Hydrogen in a spherical cavity with a screening cloud: local-energy bounds

In atomic units, H = −½∇² − 1/r + 0.25 − (1/432)r² acts in the 3D continuum region r < 6, with ψ = 0 at r = 6. The terms after the first two are the potential of a uniform cloud of charge −1 that fills the ball. Bound E, the lowest level with ℓ = 3, from both sides. Levels are counted within that sector.

Bounds, including intermediate ones, are rounded outwards (lower ones down, upper ones up). Gaps and shortfalls come from the printed numbers.

The terms 0.25 − (1/432)r² are at least 1/6. Removing the wall at r = 6 lowers every level, to the Coulomb level n = 3 + 1 = 4, so E ≥ −1²/(2·4²) + 1/6 ≥ 0.1354. A share 0.21 of the kinetic energy holds −1/r above its level n = 4, −0.03125/0.21. The other 0.79 sees the empty cavity, whose lowest level exceeds 0.6782, so E ≥ 0.79·0.6782 − 0.03125/0.21 + 1/6 ≥ 0.5536. The tangent 1/r ≤ (13/8)/r² + 2/13 turns the empty cavity's Bessel order 7/2 into 3. That function's first positive zero exceeds 6.38, so E ≥ 6.38²/72 − 2/13 + 1/6 ≥ 0.5781.

Put r = 6x and write the radial function as r³ f(x). On 0 < x < 1,
  Hf = [−x f″ − 8f′ − (12 − 18x + 6x³)f]/(72x).
The boundary condition is f(1) = 0. If f > 0 inside, E lies between the extremes of the local energy e = Hf/f (Barta). For e to stay finite, f needs f′(0) = −(3/2)f(0) (the cusp) and f″(1) = −8f′(1).

For f = a₀ + a₁x + a₂x² + a₃x³ that means 3a₀ + 2a₁ = 0, a₀ + a₁ + a₂ + a₃ = 0 and 4a₁ + 9a₂ + 15a₃ = 0, so f = 4 − 6x + x² + x³ = (1 − x)(4 − 2x − x²). Then e = (21 − 4x − 7x² + 2x³ + x⁴)/(48 − 24x − 12x²), which is least at x = 0 and greatest at x = 1, so 0.4375 ≤ E ≤ 13/12.

Degree 4 allows:
  f = (1 − x)(6 − 3x − 5x² + 3x³) = 6 − 9x − 2x² + 8x³ − 3x⁴,
  f′ = −9 − 4x + 24x² − 12x³,
  f″ = −4 + 48x − 36x²,
  72x·Hf = 252x − 378x² − 36x³ + 234x⁴ − 42x⁵ − 48x⁶ + 18x⁷,
  e = (42 − 21x − 27x² + 12x³ + 5x⁴ − 3x⁵)/(72 − 36x − 60x² + 36x³).
Expand both polynomials in x^j(1 − x)^(5 − j):
j | numerator | denominator | ratio
0 | 42 | 72 | 0.583
1 | 189 | 324 | 0.583
2 | 309 | 516 | 0.599
3 | 225 | 360 | 0.625
4 | 74 | 108 | 0.685
5 | 8 | 12 | 0.667
The denominators are positive, so f has no other zero and e is a weighted mean of the ratios. Rows 0 and 4, rounded outwards, prove 0.583 ≤ E ≤ 0.686.

Degree 6 does better:
  f = (1 − x)(54 − 27x − 56x² + 33x³ + 12x⁴ − 8x⁵) = 54 − 81x − 29x² + 89x³ − 21x⁴ − 20x⁵ + 8x⁶,
  f′ = −81 − 58x + 267x² − 84x³ − 100x⁴ + 48x⁵,
  f″ = −58 + 534x − 252x² − 400x³ + 240x⁴,
  72x·Hf = 2466x − 3780x² − 990x³ + 3540x⁴ − 588x⁵ − 990x⁶ + 270x⁷ + 120x⁸ − 48x⁹,
  e = (411 − 219x − 384x² + 206x³ + 108x⁴ − 57x⁵ − 12x⁶ + 8x⁷)/(648 − 324x − 672x² + 396x³ + 144x⁴ − 96x⁵).
Expand both polynomials in x^j(1 − x)^(7 − j):
j | numerator | denominator | ratio
0 | 411 | 648 | 0.63426
1 | 2658 | 4212 | 0.63105
2 | 6933 | 10992 | 0.63073
3 | 9386 | 14856 | 0.63180
4 | 7097 | 11208 | 0.63321
5 | 3009 | 4740 | 0.63481
6 | 665 | 1056 | 0.62973
7 | 61 | 96 | 0.63542
Rows 6 and 7 prove 0.62973 ≤ E ≤ 0.63542. Subdivision sharpens that to 0.63160 ≤ E ≤ 0.63542, with e least near x = 0.31.

The next level in the sector is Δ ≈ 0.778 higher. Polynomials fitted to flatten e about a numerical solution's energy, checked exactly, give:
degree | lower | upper | gap/Δ | seconds
5 | 0.622 | 0.643 | 0.027 | 0.008
7 | 0.63251 | 0.63273 | 2.8e-4 | 0.01
9 | 0.6326210 | 0.6326231 | 2.7e-6 | 0.01
11 | 0.632622030 | 0.632622088 | 7.5e-8 | 0.02

At E ≈ 0.6326 the eigenfunction's series begins 1 − 1.5x − 0.530x² + 1.59x³ − 0.238x⁴ − 0.532x⁵, and f/54 begins 1 − 1.5x − 0.537x² + 1.65x³ − 0.389x⁴ − 0.370x⁵. The printed f of degree 6 has ⟨r⟩ ≈ 4.037, against 4.037 for the eigenfunction (both uncertified). Its bounds are 0.0049 Δ apart, while its mean energy is only 1.6e-7 Δ above E (from unrounded values). The comparison bounds fall short of the best upper bound by 0.64 Δ (free atom), 0.10 Δ (shared kinetic energy) and 0.070 Δ (inverse-square tangent).

The sector's lowest level of H + gr² is concave in g, with slope ⟨r²⟩. Local-energy bounds put it above 0.649484 at g = 0.001, above 0.615665 at g = −0.001 and below 0.632623 at g = 0. The two chords give 16.861 ≤ ⟨r²⟩ ≤ 16.958.